Extended Bose–Hubbard model on the two-leg ladder at fixed chemical potential: moment bootstrap

Each site of the infinite two-leg ladder holds any number of bosons, n = b†b. A site has 2 leg bonds and 1 rung bond.
H = −Σ_leg (b_i†b_j + h.c.) − ½ Σ_rung (b_i†b_j + h.c.) + Σ_leg n_i n_j + ½ Σ_rung n_i n_j + 3 Σ n_i(n_i − 1) − (9/2) Σ n_i.
Bound e, the lowest energy per site over all particle numbers.

Bounds and proved ranges are rounded outwards (lower ends down, upper ends up). Gaps come from the rounded bounds.

For a first lower bound, dropping (b_i − b_j)†(b_i − b_j) ≥ 0 and n_i n_j ≥ 0 from every bond leaves 3n(n − 1) − 7n on each site. For n = 0, 1, 2, … this convex function starts 0, −7, −8, −3, 8, so e ≥ −8.

Trial states give the upper bounds −4.009 from a mean-field product with ⟨n⟩ = 1.05 and |⟨b⟩| = 0.88; −4.154 from a product of clusters of 4 sites; −4.130, −4.231, −4.258 and −4.262 from matrix-product states of bond dimension 2, 4, 8 and 12.

The bootstrap works with the moments of a large periodic lattice's ground state, which stays a ground state when averaged over the space group, complex conjugation and the global phase. Let 1 be a neighbour of site 0 across a leg bond and 2 be a neighbour across a rung bond, and average over the choices. Then
e = −(9/2)⟨n⟩ + 3⟨b†²b²⟩ − 2⟨b₀†b₁⟩ − ½⟨b₀†b₂⟩ + ⟨n₀n₁⟩ + ¼⟨n₀n₂⟩.
Minimizing this under constraints that the ground state obeys gives a lower bound. For any operators O, the matrix ⟨O†O′⟩ is positive (positivity), and ⟨[H, O]⟩ = 0 (stationarity). As no O can lower the energy, the matrix G(O, O′) = ½⟨O†[H, O′] + O′†[H, O]⟩ is positive too (stability). For example,
G(b, b) = (9/2)⟨n⟩ − 6⟨b†²b²⟩ + 2⟨b₀†b₁⟩ + ½⟨b₀†b₂⟩ − 2⟨n₀n₁⟩ − ½⟨n₀n₂⟩
G(b†, b†) = −9/2 + 10⟨n⟩ + 6⟨b†²b²⟩ − 2⟨b₀†b₁⟩ − ½⟨b₀†b₂⟩ + 2⟨n₀n₁⟩ + ½⟨n₀n₂⟩
G(n, n) = 2⟨b₀†b₁⟩ + ½⟨b₀†b₂⟩
G(b², b²) = 3⟨b†²b²⟩ − 12⟨b†³b³⟩ + 4⟨b₀†²b₀b₁⟩ + ⟨b₀†²b₀b₂⟩ − 4⟨b₀†²b₁†b₀²b₁⟩ − ⟨b₀†²b₂†b₀²b₂⟩
G(b†b², b†b²) = −(3/2)⟨b†²b²⟩ − (27/2)⟨b†³b³⟩ − 6⟨b†⁴b⁴⟩ + 4⟨b₀†²b₀b₁⟩ + ⟨b₀†²b₀b₂⟩ − 2⟨b₀†²b₁†b₀²b₁⟩ − ½⟨b₀†²b₂†b₀²b₂⟩ + 2⟨b₀†³b₀²b₁⟩ + ½⟨b₀†³b₀²b₂⟩ − 2⟨b₀†³b₁†b₀³b₁⟩ − ½⟨b₀†³b₂†b₀³b₂⟩
G(b†², b†²) = −6 + 70⟨n⟩ + 69⟨b†²b²⟩ + 12⟨b†³b³⟩ − 8⟨b₀†b₁⟩ − 2⟨b₀†b₂⟩ + 16⟨n₀n₁⟩ + 4⟨n₀n₂⟩ − 4⟨b₀†²b₀b₁⟩ − ⟨b₀†²b₀b₂⟩ + 4⟨b₀†²b₁†b₀²b₁⟩ + ⟨b₀†²b₂†b₀²b₂⟩
G(b, b†b²) = −(3/2)⟨b†²b²⟩ − 6⟨b†³b³⟩ + 2⟨b₀†²b₀b₁⟩ + ½⟨b₀†²b₀b₂⟩ − 2⟨b₀†²b₁†b₀²b₁⟩ − ½⟨b₀†²b₂†b₀²b₂⟩

The first rung is positivity for the operators 1, b₀², b₀³, and b, b† and n on site 0 and its 3 neighbours. Later rungs add stationarity and stability, which grow with the moments in use, and these groups of operators with their adjoints (not counting any that the first rung has):
hops (6 operators): b_i†b_j, n_j on bonds at site 0
far (48 operators): b within seven steps
two-step (14 operators): b_i†b_k for two-step paths that contain site 0
cubics (32 operators): b_i, n_i b_i, n_i b_j, b_i†b_j² on the hops' bonds
pairs (13 operators): b_i², b_i b_j there
quartics (19 operators): b_i†²b_i², b_i†²b_i b_j, n_i n_j there
integers: ⟨O†(n₀ − m)(n₀ − m − 1)O′⟩ is positive, for m = 0…3 and O of degree 2 or less
Each dual certificate is checked in interval arithmetic. Its residual is controlled by a priori bounds ⟨b†ᵏbᵏ⟩ ≤ 2.2, 2.6, 2.1, 1.6, … for k = 1, 2, …, which follow from G(bᵏ, bᵏ) ≥ 0.

Each row keeps the earlier constraints. Where there was a choice, the first column shows the gap that each candidate would leave, and the best was taken. Gaps to −4.262 are relative to the size of the best trial state's hopping energy, which is 2.07.
gap if added | added | moments | largest matrix | e ≥ | gap | seconds (other candidates excluded)
– | first rung | 11 | 5 | −5.883 | 78% | 0.02
– | stationarity and stability | 25 | 5 | −5.883 | 78% | 0.03
hops 20%, far 78%, two-step 46%, cubics 30%, pairs 78%, quartics 72%, integers 72% | hops | 88 | 11 | −4.669 | 20% | 0.05
far 20%, two-step 15%, cubics 14%, pairs 15%, quartics 13%, integers 19% | quartics | 195 | 30 | −4.525 | 13% | 0.1
far 13%, two-step 9.1%, cubics 11%, pairs 13%, integers 12% | two-step | 236 | 44 | −4.451 | 9.1% | 0.1
far 9.0%, cubics 7.6%, pairs 8.6%, integers 8.6% | cubics | 506 | 44 | −4.420 | 7.6% | 0.5
far 5.0%, pairs 7.6%, integers 7.5% | far | 1405 | 44 | −4.365 | 5.0% | 5
pairs 4.9%, integers 4.9% | integers | 1411 | 44 | −4.363 | 4.9% | 6
– | pairs | 1411 | 44 | −4.361 | 4.8% | 5
The last rung has 127 stationarity equations. Its gap is 11% without stability, 8.3% without hops, 8.0% without cubics, 7.4% without far, 6.9% without quartics, 6.5% without two-step, 4.9% without integers, 4.9% without stationarity and 4.9% without pairs.

Some optimal moments of the first and last rungs follow. They are uncertified, and quantities at an optimum use their unrounded values. Extremizing a moment on the last rung, with the energy held below the best trial state's, proves a range for it. A dash marks a first-rung moment that isn't in e, or a range that wasn't calculated.
moment | first rung | last rung | proved range
⟨n⟩ | 1.18 | 1.07 | 0.96 to 1.18
⟨b†²b²⟩ | 0.21 | 0.42 | 0.25 to 0.61
⟨b₀†b₁⟩ | 1.18 | 0.86 | 0.68 to 0.98
⟨b₀†b₂⟩ | 1.176 | 0.780 | –
⟨n₀n₁⟩ | 1.384 | 1.024 | –
⟨b†³b³⟩ | – | 0.054 | –
At the last optimum, G(b, b†b²)² ≤ G(b, b) G(b†b², b†b²) reads 0.308² ≤ 1.80 × 0.877. The bounds leave open whether the density is exactly 1. In all, −4.361 ≤ e ≤ −4.262. Fitted to the last rung's moments, the operator A ≈ b₀ + 1.2n₀b₀ − 0.78 Σ_leg b_j − 0.36 Σ_rung b_j + 0.093n₀ Σ_leg b_j + 0.025n₀ Σ_rung b_j − 0.055 Σ_leg n_j b_j + 0.0051 Σ_rung n_j b_j has ⟨A†A⟩ = 0.011 before rounding, against 1.1 for its first term alone, so its square is a nearly tight constraint.

With stationarity, stability, hops, quartics and two-step added, at other chemical potentials:
coefficient of Σ n | e ≥ | trial state's e | ⟨n⟩
−3/2 | −1.79 | −1.60 | 0.50 to 0.87
−3 | −3.00 | −2.79 | 0.67 to 1.05
−6 | −6.19 | −5.98 | 1.03 to 1.41
−15/2 | −8.21 | −7.98 | 1.21 to 1.59